Order of two Bloch levels at Γ in a hexagonal lattice with plane group p3m1

A particle in the infinite continuum has H = −∇² + V, with

V = −0.3 C₁ + 0.05 C₂
C₁ = sin x − sin y − sin(x − y)
C₂ = cos(3x − 2y) + cos(3x − y) + cos(2x − 3y) + cos(2x + y) + cos(x − 3y) + cos(x + 2y)

The coordinates are the phases bᵢ·r of the cell's reciprocal basis, so ∇² = ∂x² + ∂x∂y + ∂y², with energies in units of ħ²b₁²/2m. Reciprocal vectors G = (h, j) have integer entries, and |G|² = h² + hj + j².

At Bloch vector k = (0, 0), sector A is odd under (x, y) → (−x + y, y) and (−y, −x). Sector B is even under (−x + y, y) and (−y, −x). Bound their lowest levels, E_A and E_B, and Δ = E_B − E_A.

Bounds and percentage ranges are rounded outwards (lower limits down, upper ones up). Percentages, and bounds on Δ for this V, come from the printed numbers.

Term by term V ≥ −(0.3×3 + 0.05×6) = −1.2, and subdividing the cell proves V ≥ v = −0.93.

Sector A has symmetrized waves of kinetic energy 3, 7, 7, …, of which eight are needed.

function | kinetic energy t | mean square
f₁ = sin(2x − y) − sin(x − 2y) − sin(x + y) | 3 | 3/2
f₂ = cos(3x − 2y) − cos(3x − y) − cos(2x − 3y) + cos(2x + y) + cos(x − 3y) − cos(x + 2y) | 7 | 3
f₃ = sin(3x − 2y) + sin(3x − y) − sin(2x − 3y) − sin(2x + y) − sin(x − 3y) − sin(x + 2y) | 7 | 3
f₄ = sin(4x − 2y) − sin(2x − 4y) − sin(2x + 2y) | 12 | 3/2
f₅ = sin(4x − 3y) + sin(4x − y) − sin(3x − 4y) − sin(3x + y) − sin(x − 4y) − sin(x + 3y) | 13 | 3
f₆ = sin(5x − 3y) + sin(5x − 2y) − sin(3x − 5y) − sin(3x + 2y) − sin(2x − 5y) − sin(2x + 3y) | 19 | 3
f₇ = cos(5x − 4y) − cos(5x − y) − cos(4x − 5y) + cos(4x + y) + cos(x − 5y) − cos(x + 4y) | 21 | 3
f₈ = cos(6x − 4y) − cos(6x − 2y) − cos(4x − 6y) + cos(4x + 2y) + cos(2x − 6y) − cos(2x + 4y) | 28 | 3

C₁f₁ = (1/2) f₂
C₂f₁ = −(1/2) f₃ − (1/2) f₅ + (1/2) f₆
Vf₁ = −0.15 f₂ − 0.025 f₃ − 0.025 f₅ + 0.025 f₆
C₁f₂ = f₁ − (1/2) f₃ + f₄ − (1/2) f₅
C₂f₂ = f₂ − f₇ + (1/2) f₈
Vf₂ = −0.3 f₁ + 0.05 f₂ + 0.15 f₃ − 0.3 f₄ + 0.15 f₅ − 0.05 f₇ + 0.025 f₈

So f₁ has energy θ = 3, and squared couplings (after normalization) w₂ = 0.15²×2 = 0.045, w₃ = 0.025²×2 = 0.00125, w₅ = 0.025²×2 = 0.00125 and w₆ = 0.025²×2 = 0.00125. Orthogonal to f₁ and f₂, H ≥ t + v ≥ 7 − 0.93 = 6.07. So E = 2.9884 is a lower bound if the Schur complement of H − E on f₁ and f₂ is nonnegative. Each other function lowers that by at most the product of its couplings over t + v − E, which leaves 3/2 × [[a, b], [b, c]], with
a = 0.0116 − 0.00125/3.0816 − 0.00125/9.0816 − 0.00125/15.0816 ≥ 0.01097
c = 8.1232 − 0.045/3.0816 − 0.09/8.0816 − 0.045/9.0816 − 0.005/17.0816 − 0.00125/24.0816 ≥ 8.09216
|b| = |−0.3 + 0.0075/3.0816 + 0.0075/9.0816| ≤ 0.29675
As a > 0 and ac ≥ b², E_A ≥ 2.9884. From above, f₁ + u f₂ has energy (3 − 0.6 u + 14.1 u²)/(1 + 2 u²), and u = 0.037 gives E_A ≤ 2.9890.

Sector B starts at t = 0, 1, 1, …, of which ten are needed.

function | t | mean square
g₁ = 1 | 0 | 1
g₂ = cos x + cos y + cos(x − y) | 1 | 3/2
g₃ = sin x − sin y − sin(x − y) | 1 | 3/2
g₄ = cos(2x − y) + cos(x − 2y) + cos(x + y) | 3 | 3/2
g₅ = cos 2x + cos 2y + cos(2x − 2y) | 4 | 3/2
g₆ = sin 2x − sin 2y − sin(2x − 2y) | 4 | 3/2
g₇ = cos(3x − 2y) + cos(3x − y) + cos(2x − 3y) + cos(2x + y) + cos(x − 3y) + cos(x + 2y) | 7 | 3
g₈ = sin(3x − 2y) − sin(3x − y) + sin(2x − 3y) − sin(2x + y) − sin(x − 3y) + sin(x + 2y) | 7 | 3
g₉ = sin 3x − sin 3y − sin(3x − 3y) | 9 | 3/2
g₁₀ = sin(4x − 3y) − sin(4x − y) + sin(3x − 4y) − sin(3x + y) − sin(x − 4y) + sin(x + 3y) | 13 | 3

C₁g₁ = g₃
C₂g₁ = g₇
Vg₁ = −0.3 g₃ + 0.05 g₇
C₁g₃ = (3/2) g₁ − g₂ + g₄ − (1/2) g₅
C₂g₃ = g₆ + (1/2) g₈ − g₉ − (1/2) g₁₀
Vg₃ = −0.45 g₁ + 0.3 g₂ − 0.3 g₄ + 0.15 g₅ + 0.05 g₆ + 0.025 g₈ − 0.05 g₉ − 0.025 g₁₀

Here θ = 0, and w₃ = 0.3²×(3/2) = 0.135 and w₇ = 0.05²×3 = 0.0075. Keeping g₁ and g₃, with E = −0.178 below 1 − 0.93:
a = 0.178 − 0.0075/6.248 ≥ 0.1767
c = 1.767 − 0.135/0.248 − 0.135/2.248 − 0.0375/3.248 − 0.001875/6.248 − 0.00375/8.248 − 0.001875/12.248 ≥ 1.1501
b = −0.45
As a > 0 and ac ≥ b², E_B ≥ −0.178. From above, g₁ + u g₃ has energy (−0.9 u + 1.5 u²)/(1 + 1.5 u²), and u = 0.27 gives E_B ≤ −0.120.

So far −3.167 ≤ Δ ≤ −3.1084, which already puts B lower. Now let P project on a sector's n functions of least kinetic energy, listed above or not. Ritz's upper bound ignores the rest. Schur's lower bound keeps the couplings to them, but lowers V to −0.93 among them. Aronszajn's lowers W = V + 0.93 ≥ 0 to WP(PWP)⁻¹PW, and also bounds the second level, which Temple's inequality needs.

sector | n | Ritz (upper) | Schur | Aronszajn | Temple | (upper − best lower)/splitting | time
A | 1 | 3.000 | 2.984 | 2.985 | 2.984 | 0.48% | 3 ms
A | 3 | 2.98873 | 2.98854 | 2.98854 | 2.98817 | 0.0061% | 3 ms
A | 8 | 2.98856073 | 2.98855995 | 2.98855995 | 2.98855710 | 2.5×10⁻⁵% | 3 ms
B | 1 | 0.00 | −0.34 | −0.28 | −2.04 | 9.0% | 3 ms
B | 3 | −0.1286 | −0.1358 | −0.1353 | −0.1522 | 0.21% | 3 ms
B | 8 | −0.134135 | −0.134198 | −0.134197 | −0.134803 | 0.0020% | 3 ms

Hence −3.12275773 ≤ Δ ≤ −3.12269495, and B is lower. Among all the levels at this k (uncertified), E_A is band 13 and E_B is band 1.

First-order perturbation theory gives Δ = −3. Second order gives 3 − 0.04625/4 − 0.00125/10 − 0.00125/16 ≈ 2.9882344 for A, which is provably too low, by about 0.010% of |Δ|. For B it gives 0 − 0.135/1 − 0.0075/7 ≈ −0.1360714, which is provably too low, by 0.060% to 0.063% of |Δ|.

By Hellmann–Feynman, ⟨C⟩ is a level's slope in that term's amplitude. Every term has mean 0 in f₁ and g₁. The means in the converged states are uncertified, and the last column is proved.

term | mean in state A | in state B | Δ without the term
C₁ | 0.07 | 0.87 | [−3.01, −3.00]
C₂ | −0.01 | −0.05 | [−3.13, −3.12]